TM gap above band 3 of a hexagonal photonic crystal of round rods, with plane group p3

Light in the plane of an infinite crystal obeys −∇²E = (2πν)² εE, for the field perpendicular to the plane, where ν is 1 over the vacuum wavelength. The cell is spanned by two unit vectors 120° apart. With centres in fractional coordinates, ε = 6 in discs of radius 0.14 centred at (0.3, 0.05), (3/4, 0.7) and (0.95, 1/4); and ε = 1 elsewhere. Bound max ν₃(k) and min ν₄(k) over the Brillouin zone.

Bounds, including that on |k|, are rounded outwards (lower ones down, upper ones up). So are the percentages that bound gap/midgap, which come from the printed bounds on ν.

Wave vectors are listed in the reciprocal basis, so exp(2πi G·r) is periodic for integers G = (h, j), and |G|² = (4/3)[h² + hj + j²]. The discs fill f = 3×π×0.14²/(√3/2) ≈ 0.2133 of the cell. So ε has mean 2.067 and Fourier coefficients 5 × f F S, where F = 2J₁(x)/x at x = 2π|G| × radius, and S is the mean of exp(−2πi G·r) over the centres. These are the first few, with each entry calculated from unrounded values:

G | G² | x | F | S | coefficient
(1, 0) | 4/3 | 1.02 | 0.876 | 0.214 + 0.119i | 0.200 + 0.112i
(1, 1) | 4 | 1.76 | 0.660 | −0.410 − 0.690i | −0.289 − 0.485i
(2, 0) | 16/3 | 2.03 | 0.566 | −0.333 + 0.392i | −0.201 + 0.236i
(1, 2) | 28/3 | 2.69 | 0.332 | −0.391 − 0.569i | −0.138 − 0.201i
(2, 1) | 28/3 | 2.69 | 0.332 | 0.103 − 0.317i | 0.036 − 0.112i
(3, 0) | 12 | 3.05 | 0.211 | 0.466 + 0.132i | 0.105 + 0.030i
(2, 2) | 16 | 3.52 | 0.074 | −0.103 + 0.317i | −0.008 + 0.025i

Write [g] for a function's matrix in the kept plane waves. Ritz's method, with [ε], gives upper bounds. By Cauchy–Schwarz, multiplication by a positive g is at least the operator that is [1/g]⁻¹ on those waves and 0 on the rest. Apply that to g = c − ε, with a constant c > 6. The omitted waves then decouple and see ε = c. So replacing [ε] by c − [1/g]⁻¹ gives lower bounds, so long as each omitted wave has |k + G|² ≥ cν².

Symmetry and time reversal leave 1/6 of the zone, a triangle with corners Γ = (0, 0), K′ = (2/3, −1/3) and K = (1/3, 1/3). There |k| ≤ 0.66667, so c = (least omitted |G| − 0.66667)²/0.93², rounded down, serves up to ν = 0.93. Where a coarse search puts the edges:

waves | next G² | c | ν₃ at Γ | ν₄ at M = (1/2, 0) | time
13 | 16/3 | 3.12 | ≤ 0.621, no lower bound | ≤ 0.837, no lower bound | 6 ms
43 | 52/3 | 14.1 | [0.588, 0.600] | [0.787, 0.810] | 12 ms
121 | 48 | 45.3 | [0.5971, 0.5989] | [0.8023, 0.8055] | 74 ms
349 | 388/3 | 132 | [0.59836, 0.59870] | [0.80430, 0.80486] | 0.98 s

With 349 waves, the symmetry points and corners have:

k | vacuum ν² | ν₃ | ν₄
Γ | 0, 4/3 (×6) | [0.598, 0.599] | [0.867, 0.869]
M = (1/2, 0) | 1/3 (×2), 1 (×2) | [0.567, 0.569] | [0.804, 0.805]
K′ | 4/9 (×3), 16/9 (×3) | [0.477, 0.478] | [0.850, 0.851]

The quadratic form is convex in k. So on a triangle, the top Ritz value in the centre's three lowest states is greatest at a corner, and bounds ν₃ from above. Five triangles give ν₃ ≤ 0.6321:

corners | its ν there
Γ, (1/3, −1/6), (1/6, 1/6) | 0.6321, 0.5927, 0.5927
(1/6, 1/6), (1/3, −1/6), (1/3, 1/12) | 0.5803, 0.6047, 0.5692
(1/6, 1/6), (1/3, 1/12), K | 0.5707, 0.5741, 0.4876
(1/3, −1/6), (1/2, 0), K | 0.6262, 0.5737, 0.5442
(1/3, −1/6), K′, (1/2, 0) | 0.5751, 0.4901, 0.6008

For ν₄, take the lower-bound form, replace it by its tangent in k at the centre, and add a large penalty, of rank three, on its own three lowest states there. The least eigenvalue is then at most ν₄², and concave in k, so it's least at a corner. Five triangles give ν₄ ≥ 0.7689:

corners | its ν there
Γ, (1/3, −1/6), (1/6, 1/6) | 0.8440, 0.8137, 0.8131
(1/6, 1/6), (1/3, −1/6), (1/3, 1/12) | 0.8269, 0.8068, 0.8102
(1/6, 1/6), (1/3, 1/12), K | 0.8320, 0.8077, 0.8312
(1/3, −1/6), (1/2, 0), K | 0.7758, 0.7960, 0.7890
(1/3, −1/6), K′, (1/2, 0) | 0.8245, 0.8317, 0.7689

Now bisect the worst cell repeatedly, each half keeping its parent's bound if that is better.

triangles | max ν₃ ≤ | min ν₄ ≥ | gap/midgap ≥ | time
1 + 1 | 0.6994 | 0.7304 | 4.3% | 0.3 s
5 + 5 | 0.6321 | 0.7689 | 19.5% | 1.9 s
20 + 20 | 0.5994 | 0.8002 | 28.6% | 7.5 s
80 + 80 | 0.5987 | 0.8043 | 29.3% | 32 s

So 0.5987 < ν < 0.8043 has no TM mode. Conversely ν₃ ≥ 0.59836 at Γ and ν₄ ≤ 0.80486 at M = (1/2, 0), which encloses both edges and limits the ratio to 29.5%. Before rounding, the cutoff's uncertainty in those two levels makes up nearly all of the enclosures' combined width. Those two Ritz states hold 90% and 46% of their electric energy where ε = 6.

TE modes fill this gap: band 3 runs from below 0.577 at K′ to above 0.916 at Γ.

With 151 waves and other sizes:

radius | max ν₃ | min ν₄
0.125 | [0.628, 0.631] | [0.844, 0.849]
0.135 | [0.606, 0.609] | [0.816, 0.821]
0.145 | [0.587, 0.590] | [0.786, 0.790]
0.155 | [0.570, 0.573] | [0.754, 0.759]

Raising ε anywhere lowers every frequency, so 0.631 < ν < 0.754 stays free of TM modes even if each radius errs independently by up to 0.015.